O(3) quantum rotors on the simple cubic lattice

Each site of the infinite simple cubic lattice has a unit vector n with 3 components, whose squared angular momentum L² has levels l(l + 1). A site has 6 neighbours.
H = ½ Σ L_i² − ¼ Σ_⟨ij⟩ n_i·n_j.
Bound the ground-state energy per site, e.

Bounds are rounded outwards (lower ones down, upper ones up). Gaps come from the printed bounds.

Write the coupling as −¾n·γn, where the matrix γ has 1/6 on bonds. Then −1 ≤ γ ≤ 1, and dropping L² gives e ≥ −3/4. Next give each bond the share |γ_ij| of its ends' kinetic energy. Its ground state is rotation invariant, and there it is |γ_ij| times the pendulum L² − (3/2) cos θ, with cos θ = n_i·n_j, which is tridiagonal on the zonal harmonics C_l, since cos θ C_l = ((l + 1)C_(l+1) + l C_(l−1))/(2l + 1). Its off-diagonal entries are negative, so putting any positive numbers in place of the C_l bounds it by the least ratio of a row's value to its C_l. Successive ratios C_l/C_(l−1) = 0.224, 0.0955, 0.0561, 1, 1, … give at least −0.3362. The shares add up to ½ per site, so e ≥ −0.169.

Completing a square gives L_i² ≥ div F_i − F_i² for any tangent field F_i. For a matrix B = b(γ), let F_i be the part of (Bn)_i tangent to the sphere, and s = n_i·(Bn)_i. Then L_i² ≥ 2(B_ii − s) + s² − (Bn)_i², and s² − 2s ≥ −1. What is left of H is a quadratic form in unit vectors, which its extreme eigenvalue bounds, so
e ≥ tr b − 1/2 − ½ max(b² + (3/2)γ),
with the trace taken per site and the maximum over −1 ≤ γ ≤ 1. Closed walks give tr γ² = 6/6² = 1/6, tr γ⁴ = 90/6⁴ and tr γ⁶ = 1860/6⁶, while tr γ = tr γ³ = tr γ⁵ = 0.
b = 1.273 − 0.589γ has tr b = 1.273 and b² + (3/2)γ = 1.620529 + 0.000406γ + 0.346921γ² ≤ 1.9679, so e ≥ −0.211.
b = 1.278 − 0.633γ − 0.266γ² has tr b ≈ 1.23367 and b² + (3/2)γ = 1.633284 − 0.117948γ − 0.279207γ² + 0.336756γ³ + 0.070756γ⁴ ≤ 1.6437, so e ≥ −0.089.
b = 1.258 − 0.596γ − 0.237γ² − 0.138γ³ has tr b = 1.2185 and b² + (3/2)γ = 1.582564 + 0.000464γ − 0.241076γ² − 0.064704γ³ + 0.220665γ⁴ + 0.065412γ⁵ + 0.019044γ⁶ ≤ 1.5826, so e ≥ −0.073.
The spherical model's b = √(1.5 − (3/2)γ) has tr b ≥ 1.1937 by Gauss quadrature, so e ≥ −0.057, which is the spin-wave energy less 1/2.

From above, independent rotors with |ψ|² = exp(κ cos θ) have ⟨cos θ⟩ = m(κ) = coth κ − 1/κ and energy ¼κm − ¾m². No κ that was tried goes below 0. Let h = (3/2)γn. The Jastrow state |ψ|² = exp(½β Σ n·h) has, by parts, the energy (¼β − ½)⟨n·h⟩. Take β = 0.89. Given the neighbours, n·h has the mean |h|m(β|h|). As m(x)/x falls, |h| ≤ 3/2, and ⟨h²⟩ ≥ 3/8 by Griffiths' inequality, ⟨n·h⟩ ≥ ¼m(1.335) ≥ 0.09993, and e ≤ −0.027.

The table collects the lower bounds, by the degree of b. Gaps to −0.027 are relative to the best trial state's |e|, 0.027.
method | e ≥ | gap | seconds
single bonds | −0.169 | 526% | –
degree 1 | −0.211 | 681% | 0.01
degree 2 | −0.089 | 230% | 0.01
degree 3 | −0.073 | 170% | 0.005
degree 5 | −0.061 | 126% | 0.03
degree 8 | −0.058 | 115% | 0.05
square root | −0.057 | 111% | 0.1
So −0.057 ≤ e ≤ −0.027. Second-order perturbation theory gives −(3 × 1/16)/6 ≈ −0.031, which isn't excluded. Spin waves give −3/4 + 1.194 ≈ 0.44, above a trial state.
The structure factor S(k) averages to n² = 1 over the zone. For k ≠ 0, reflection positivity caps each component's susceptibility at 1/ε, with ε = (3/2)(1 − γ(k)), and its double commutator with H is 2/3. So S(k) ≤ ½√(6/ε), whose average is at most ½√6 × 0.911. That is 1.12, which doesn't prove long-range order.

With the coupling scaled, and the better lower bound's gap relative to the size of the upper bound:
factor | e ≥ (bonds) | e ≥ (square root) | e ≤ | state | gap
1/8 | −0.002925 | −0.000735 | −0.000487 | Jastrow | 51%
1/4 | −0.01163 | −0.00295 | −0.00193 | Jastrow | 53%
1/2 | −0.0455 | −0.0120 | −0.0075 | Jastrow | 60%
2 | −0.548 | −0.312 | −0.181 | product | 72%
4 | −1.531 | −1.113 | −0.943 | product | 18%
16 | −8.796 | −7.725 | −7.483 | product | 3.2%